Boundary terms in a cluster bound for the t–J model on the zigzag ladder at n = 3/5

Spin-½ electrons move on an infinite one-dimensional lattice, and the operators c are projected so that no site is doubly occupied. The bonds are of two types:
  α (first neighbours): j–(j+1)
  β (second neighbours): j–(j+2)
Each site has four bonds.

  H = Σ_bonds [−t T_ij + J(S_i·S_j − (1/4) n_i n_j)],

with T_ij = Σ_σ (c†_iσ c_jσ + h.c.), n_i = n_i↑ + n_i↓ and S_i the spin at i. Here t = −1 and J = 1. There are n = 3/5 electrons per site, and e is the ground-state energy per site.

Take 6 consecutive sites, numbered 1 to 6. Which equalities between the means of equivalent operators raise its lower bound on e most, starting from equal weights?

Bounds are rounded outwards (lower ones down, upper ones up). Gaps and percentages come from the printed numbers.

Averaging a ground state over the lattice's symmetries keeps its energy and gives equivalent terms equal means. So if a cluster operator h has the same total coefficient, for each type of term, as one cell of H − μ Σ n_i, then e − 0.6μ = ⟨h⟩, which is at least the lowest level λ of h over all sectors of particle number and Sᶻ. Each bound has its own best μ, and a cluster's means refer to a mixture of the lowest states of h with the right density. The cluster has the bonds α 12 23 34 45 56, β 13 24 35 46. Equal weights give
  h = 0.2(T_12 + T_23 + T_34 + T_45 + T_56) + 0.25(T_13 + T_24 + T_35 + T_46) + 0.2(S_1·S_2 + S_2·S_3 + S_3·S_4 + S_4·S_5 + S_5·S_6) − 0.05(n_1 n_2 + n_2 n_3 + n_3 n_4 + n_4 n_5 + n_5 n_6) + 0.25(S_1·S_3 + S_2·S_4 + S_3·S_5 + S_4·S_6) − 0.0625(n_1 n_3 + n_2 n_4 + n_3 n_5 + n_4 n_6) − μ[(1/6)(n_1 + n_2 + n_3 + n_4 + n_5 + n_6)],
and e ≥ −1.1916 at μ ≈ −0.93. The largest sector has 90 states. Some of the means that should agree are (uncertified)
  T_12 −0.449, T_23 −0.150, T_34 −0.180;
  S_1·S_2 −0.054, S_2·S_3 −0.034, S_3·S_4 −0.078;
  n_1 n_2 0.266, n_2 n_3 0.408, n_3 n_4 0.387;
  T_13 −0.640, T_24 −0.454;
  S_1·S_3 −0.063, S_2·S_4 −0.252;
  n_1 n_3 0.204, n_2 n_4 0.388;
  n_1 0.486, n_2 0.673, n_3 0.641.

Upper bounds come from trial states. Uncorrelated sites, filled at random, have energy −0.18. A Fermi sea with one fixed spin direction on each site (a net spin of 0.30 per site) gives e ≤ −0.8245. Matrix-product states of bond dimension 16, 40 and 100 give e ≤ −1.0223, −1.0371 and −1.0416. A gap is the distance from a lower bound to −1.0416, relative to the energy −0.18 + 1.0416 = 0.8616 gained over the uncorrelated sites.

If operators F and G are equivalent in the lattice, a multiple of F − G may be added to h, and the best one forces ⟨F⟩ = ⟨G⟩. Below, operators are averaged over the permutations generated by (1 6)(2 5)(3 4). We write S_ij = ½ c†_i σ c_j + h.c. (σ being the Pauli matrices). For the five types of operator whose means disagree most, among simple ones on up to three orbitals, imposing just the most violated relation gives
  T_23 − T_12, with mean 0.299: e ≥ −1.1752;
  n_1 T_45 − n_2 T_56, with mean 0.222: e ≥ −1.1746;
  n_1 T_24 − n_3 T_46, with mean 0.214: e ≥ −1.1867;
  n_2 T_34 − n_3 T_12, with mean 0.207: e ≥ −1.1882;
  n_1 T_34 − n_3 T_56, with mean 0.203: e ≥ −1.1866.
Each step below makes such trials and keeps the best, reoptimizing all coefficients.
step | F | G | ⟨F⟩, ⟨G⟩ before | both after | lower bound | its rise as a share of the starting gap
1 | n_1 T_45 | n_2 T_56 | −0.100, −0.322 | −0.231 | −1.1746 | 11%
2 | n_2 T_34 | n_3 T_12 | −0.085, −0.333 | −0.203 | −1.1627 | 7.9%
3 | S_1·S_24 | S_2·S_35 | 0.076, −0.052 | 0.010 | −1.1555 | 4.8%
4 | n_1 T_24 | n_3 T_46 | −0.229, −0.383 | −0.308 | −1.1521 | 2.3%
5 | n_3 n_4 | n_1 n_2 | 0.354, 0.292 | 0.317 | −1.1502 | 1.3%
6 | S_3·S_56 | S_1·S_34 | 0.120, 0.081 | 0.064 | −1.1498 | 0.3%
7 | T_13 | T_24 | −0.534, −0.574 | −0.552 | −1.1486 | 0.8%
8 | S_2·S_36 | S_1·S_25 | 0.005, −0.015 | −0.004 | −1.1479 | 0.5%
9 | T_23 | T_12 | −0.173, −0.225 | −0.191 | −1.1468 | 0.7%
10 | n_3 T_24 | n_2 T_13 | −0.358, −0.393 | −0.366 | −1.1455 | 0.9%
11 | n_1 S_2·S_3 | n_3 S_1·S_2 | 0.002, −0.014 | −0.003 | −1.1451 | 0.3%
12 | n_3 T_12 | n_3 T_45 | −0.193, −0.207 | −0.204 | −1.1441 | 0.7%
13 | S_3·S_46 | S_1·S_24 | 0.018, 0.001 | 0.0005 | −1.1435 | 0.4%
14 | S_2·S_15 | S_3·S_26 | 0.014, −0.007 | 0.002 | −1.1430 | 0.3%
15 | n_1 T_23 | n_2 T_34 | −0.179, −0.204 | −0.207 | −1.1423 | 0.5%

Steps 1, 2, 3, 4, 6, 8, 10, 11, 12, 13, 14 and 15 bring in operators that h did not contain. Rounded to three decimals, the final certificate, at μ = −1.119, adds to h
  0.008(n_1 T_45 − n_2 T_56) + 0.192(n_2 T_34 − n_3 T_12) + 0.101(S_1·S_24 − S_2·S_35) + 0.084(n_1 T_24 − n_3 T_46) + 0.01(n_3 n_4 − n_1 n_2) + 0.278(S_3·S_56 − S_1·S_34) + 0.089(T_13 − T_24) + 0.082(S_2·S_36 − S_1·S_25) + 0.107(T_23 − T_12) + 0.056(n_3 T_24 − n_2 T_13) + 0.171(n_1 S_2·S_3 − n_3 S_1·S_2) + 0.223(n_3 T_12 − n_3 T_45) + 0.113(S_3·S_46 − S_1·S_24) + 0.072(S_2·S_15 − S_3·S_26) + 0.051(n_1 T_23 − n_2 T_34).
With 0, 1, 2, … electrons the lowest levels are about 0.00, −0.23, −0.471, −0.471, −0.471, −0.37, 0.06. The proved minimum gives e ≥ −0.4713 − 1.119 × 0.6 = −1.1427. A separate certificate, not shown, has less rounded coefficients, and its own minimum over all particle numbers gives −1.1423.

Optimizing the weights of H's terms imposes 11 relations and gives −1.1518. Whole families add to that:
family | more relations | lower bound | share of that gap closed
+ S_k·S_ij | 14 | −1.1410 | 10%
+ n_k S_i·S_j | 14 | −1.1447 | 6.4%
+ n_k T_ij | 14 | −1.1466 | 4.7%
+ S_i·S_j | 1 | −1.1494 | 2.2%
+ T_ij | 1 | −1.1498 | 1.8%
+ n_k n_i n_j | 4 | −1.1513 | 0.5%
+ n_i n_j | 1 | −1.1515 | 0.3%
+ the families on up to two orbitals together | 3 | −1.1481 | 3.4%
+ the families on up to three orbitals together | 49 | −1.1390 | 12%
The single families' largest mismatches at the optimized weights are S_1·S_45 −0.023 against S_2·S_56 −0.070; n_3 S_2·S_5 0.022 against n_3 S_1·S_4 0.004; n_3 T_25 0.115 against n_2 T_14 0.065; S_2·S_5 0.026 against S_1·S_4 −0.008; T_25 0.272 against T_14 0.191; n_1 n_4 n_5 0.161 against n_1 n_2 n_5 0.155; n_1 n_4 0.372 against n_2 n_5 0.363.
The last row took 0.6 s from a warm start, and the 15 chosen relations reach 94% of its gain over their starting point.

The gap 0.0974 of the best bound splits among the terms of H by the difference of their uncertified means:
term | coefficient per site | mean in the bound | in the best trial state | part of the gap
T_ij on α bonds | 1 | −0.2325 | −0.2920 | −0.060
S_i·S_j on α bonds | 1 | −0.0246 | −0.0404 | −0.016
n_i n_j on α bonds | −0.25 | 0.3263 | 0.3153 | 0.003
T_ij on β bonds | 1 | −0.5495 | −0.4255 | 0.124
S_i·S_j on β bonds | 1 | −0.1786 | −0.1261 | 0.053
n_i n_j on β bonds | −0.25 | 0.2888 | 0.3151 | −0.007

Result: −1.1390 ≤ e ≤ −1.0416, a gap of 11%. The lower bound comes from adding the families on up to three orbitals together, by a separate certificate that is not shown. The best mean-field energy found, −0.8245, is too high by 0.2171 to 0.3145.